The low levels of LiH₁₈²⁰⁺ as a centred octahedron with a larger concentric cuboctahedron

Nucleus 1 (charge 3) is at the origin; nuclei 2–7 (charge 1) are 0.8 from the origin along ±x, ±y and ±z; nuclei 8–19 (charge 1) are 1.2 from the origin along the permutations of (±1,±1,0). They are held fixed. An electron in ℝ³, at distances r₁, …, r₁₉ from them, has H = −½Δ − 3/r₁ − 1/r₂ − … − 1/r₁₉ in atomic units. Which levels lie below −12.5, and in what order?

Bounds are rounded outwards (lower ones down, upper ones up). Gaps come from the printed bounds, as does the estimate's percentage error, which is rounded down.

The point group Oh makes the sites within {2–7} and {8–19} equivalent. Its 10 symmetry sectors are named here by a function that belongs to each, about the centroid, (s) being the invariant one; (x²−y²) is 2-fold, and (x,y,z), (xy) and (z(x²−y²)) are 3-fold. The second level of (s) is called 2(s). One s orbital on each of the 19 sites spans 3×(s), 2×(x,y,z), (xy), 2×(x²−y²) and (z(x²−y²)).

Charge 3 alone has shells at −9/2, −9/8 and −1/2, and the others add −17.5 at its site. First-order perturbation theory within each shell is uncertified, and its states needn't resemble the true ones. Matched to each sector's levels by rank, it puts 1(s) near −21.76, 1(x,y,z) near −12.92, 2(s) near −11.07, 1(xy) near −6.475 and 1(x²−y²) near −6.465.

By Birman–Schwinger, the levels below −(5)²/2 are as many as the eigenvalues above 5 of Σ ZᵢPᵢₙ/n, where Zᵢ is site i's charge and Pᵢₙ projects on its shell n of Sturmians (hydrogen orbitals with exponent 5) in the inner product of −½Δ + 12.5. Past shell N, replacing 1/n by 0 can only lower that count, and by 1/(N+1) only raise it. The larger count is finite once 21/(N+1) < 5, from N = 4 on. Interval arithmetic gives these numbers of levels in each sector, and of states in all:
N | (s) | (x,y,z) | (xy) | (x²−y²) | others | states | time
2 | ≥0 | ≥0 | ≥0 | ≥0 | ≥0 | ≥0 | 10 ms
3 | ≥1 | ≥0 | ≥0 | ≥0 | ≥0 | ≥1 | 20 ms
4 | 1–3 | 0–3 | 0–1 | 0–2 | 0–1 | 1–22 | 60 ms
6 | 2 | 1 | 0–1 | 0–1 | 0 | 5–10 | 0.1 s
8 | 2 | 1 | 1 | 1 | 0 | 10 | 0.3 s
So exactly 10 states, not counting spin, lie below −12.5.

Moving the exponent from 5 until a count changes encloses each level E.
level | N=4 (0.2 s) | N=8 (0.3 s) | N=13 (2.8 s) | functions | last gap/(−E)
1(s) | [−24.0, −17.2] | [−21.98, −21.68] | [−21.885, −21.817] | 443 | 0.3%
2(s) | [−18.1, −9.4] | [−15.35, −14.95] | [−15.238, −15.165] | 443 | 0.5%
1(x,y,z) | [−17.8, −12.0] | [−16.702, −16.644] | [−16.6916, −16.6838] | 1081 | 0.05%
1(xy) | [−15.1, −8.0] | [−13.37, −13.24] | [−13.3550, −13.3469] | 975 | 0.06%
1(x²−y²) | [−15.7, −8.2] | [−13.76, −13.59] | [−13.738, −13.724] | 752 | 0.1%
Of 9 pairs of levels in different sectors, these columns order 2, 9 and 9. N = 13 proves 1(s) < 1(x,y,z) < 2(s) < 1(x²−y²) < 1(xy).

The first excitation, to 1(x,y,z), costs between 5.12 and 5.21. The first-order estimate wrongly puts 1(xy) below 1(x²−y²). The estimate −6.465 for 1(x²−y²) is at least 52% too high.

With all lengths times 2, N = 13 gives 1(s) in [−13.41, −13.04], 1(x,y,z) in [−9.675, −9.659], 2(s) in [−9.55, −9.39], 1(x²−y²) in [−8.578, −8.552] and 1(xy) in [−8.1747, −8.1654]. So these levels have the same order at both sizes.